Density-matrix conditions for a heptagonal bipyramid in the extended Hubbard model

The nine sites have one orbital each, and the 21 bonds are 1–2–…–8, 1–7, 1–8, 1–9, 2–8, 2–9, 3–8, 3–9, 4–8, 4–9, 5–8, 5–9, 6–8, 6–9 and 7–9. The Hamiltonian is H = −t Σ hᵢⱼ + U Σ nᵢ↑nᵢ↓ + V Σ (nᵢ − 1)(nⱼ − 1), where hᵢⱼ = Σσ (c†ᵢσ cⱼσ + h.c.) hops along a bond. Here t = 1, U = 6 and V = 3 on the bonds, so energies are in units of t.

We bound E₀, the lowest energy of this finite lattice model with eight electrons and any spin, by minimizing ⟨H⟩ under conditions that every two-electron density matrix obeys. The dual solutions are verified in interval arithmetic.

Bounds are rounded outwards (lower ones down, upper ones up). Gaps, gains and their percentages come from the printed numbers.

The one-electron levels are −4.873, −1.247 (twice), 0, 0.445 (twice), 1.802 (twice) and 2.873, so eight free electrons close a shell below a gap of 0.445. The best determinant found, which breaks spin symmetry with |n↑ − n↓| up to 0.71, gives E₀ ≤ −11.589 and a Lanczos vector of spin 0 over 15,876 determinants gives E₀ ≤ −13.181, a correlation energy of 1.592.

Averaged over spin rotations and the 28 permutations of the sites that preserve H, the one- and two-electron density matrices have 129 distinct entries, which fix ⟨H⟩ and are tied by ⟨Σnᵢ⟩ = 8 and ⟨c†c(Σnᵢ − 8)⟩ = 0. Condition D asks for ⟨A†A⟩ ≥ 0 for every combination A of products cc, which gives blocks of 45 singlet and 36 triplet pairs. Alone, it lets all 28 electron pairs take the ground state of two electrons with the one-body terms divided by 7, after the products of charges are expanded. That energy is at least −6.0746 for a singlet and −6.0702 for a triplet, so E₀ ≥ 63 + 28×(−6.0746) = −107.0888. This puts 4.17 electrons in one orbital.

Q does the same for c†c†, and G for c†c less a constant, with 81 charge and 81 spin operators. T1 and T2 ask for ⟨A†A + AA†⟩ ≥ 0 with A made of ccc or of c†cc, in which three-electron terms cancel; T2 has 729 spin-½ and 324 spin-3/2 operators. Symmetry splits the blocks further.

conditions | largest block | seconds | E₀ ≥ | gap/correlation energy
DQ | 22 | 0.07 | −52.949 | 2498%
DG | 35 | 0.2 | −13.737 | 35%
DQG | 35 | 0.2 | −13.699 | 33%
DQG + T1 | 90 | 0.7 | −13.555 | 23%
DQG + T2 terms within a bond | 50 | 0.2 | −13.696 | 32%
DQG + T2 terms on any two sites | 95 | 0.5 | −13.667 | 31%
DQG + T1 + T2 | 275 | 9.3 | −13.365 | 12%

The optima found violate the missing conditions by these lowest eigenvalues, for A with a unit vector of coefficients over distinct products of spin orbitals.

optimum | Q (singlet, triplet) | G (charge, spin) | T1 (spin ½, 3/2) | T2 (spin ½, 3/2)
D | −3.0, −3.0 | −12, −13 | −3.0, −3.0 | −13, −13
DQ | imposed | −3.1, −2.1 | −0.43, −0.41 | −3.1, −2.1
DG | −0.031, −0.021 | imposed | −0.042, −0.022 | −0.075, −0.044
DQG | imposed | imposed | −0.033, −0.013 | −0.063, −0.026
DQG + T1 | imposed | imposed | imposed | −0.041, −0.017

A most violated T2 operator at the DQG optimum has 7%, 38% and 55% of its weight on one, two and three sites. Of the 0.334 that T1 and T2 gain together, T1 alone brings 43% and T2 within bonds 1%. Taking one block out of DQG lowers its unrounded bound by 17.559 for G's charge block, 1.824 for G's spin block, 0.099 for D's singlets, 0.022 for D's triplets, 0.013 for Q's singlets and 0.009 for Q's triplets. Some of the uncertified optimal moments compare with the symmetry-averaged trial state's as follows.

moment | DQ | DQG | all five | trial state
⟨n₁⟩ | 0.819 | 0.694 | 0.682 | 0.670
⟨n₈⟩ | 1.133 | 1.570 | 1.614 | 1.655
⟨n₁↑n₁↓⟩ | 0.0001 | 0.047 | 0.058 | 0.065
⟨n₈↑n₈↓⟩ | 0.135 | 0.624 | 0.648 | 0.671
⟨h₁₂⟩ | 0.070 | 0.814 | 0.818 | 0.829
⟨h₁₈⟩ | 0.085 | 0.448 | 0.447 | 0.453
⟨S₁·S₂⟩ | −0.0005 | −0.117 | −0.096 | −0.081
⟨S₁·S₈⟩ | −0.006 | −0.018 | −0.020 | −0.021
natural occupation 3 | 0.856 | 1.704 | 1.696 | 1.726
natural occupation 4 | 0.856 | 1.704 | 1.696 | 1.726
natural occupation 5 | 0.843 | 0.240 | 0.253 | 0.229
natural occupation 6 | 0.843 | 0.210 | 0.189 | 0.147

As the electron number N varies, the first three rungs give these lower bounds.

N | best determinant | trial spin | E₀ ≤ | DQ | DG | DQG | last gap/correlation energy
4 | −11.5030 | 0 | −11.5108 | −11.550 | −11.5124 | −11.5121 | 17%
5 | −13.236 | 1/2 | −13.297 | −22.074 | −13.400 | −13.396 | 162%
6 | −14.157 | 1 | −14.665 | −32.509 | −14.953 | −14.939 | 54%
7 | −13.810 | 1/2 | −14.599 | −42.796 | −15.184 | −15.152 | 70%
8 | −11.589 | 0 | −13.181 | −52.949 | −13.737 | −13.699 | 33%
9 | −8.284 | 1/2 | −9.371 | −63.001 | −10.732 | −10.638 | 117%
10 | −6.367 | 0 | −7.383 | −47.501 | −8.162 | −7.931 | 54%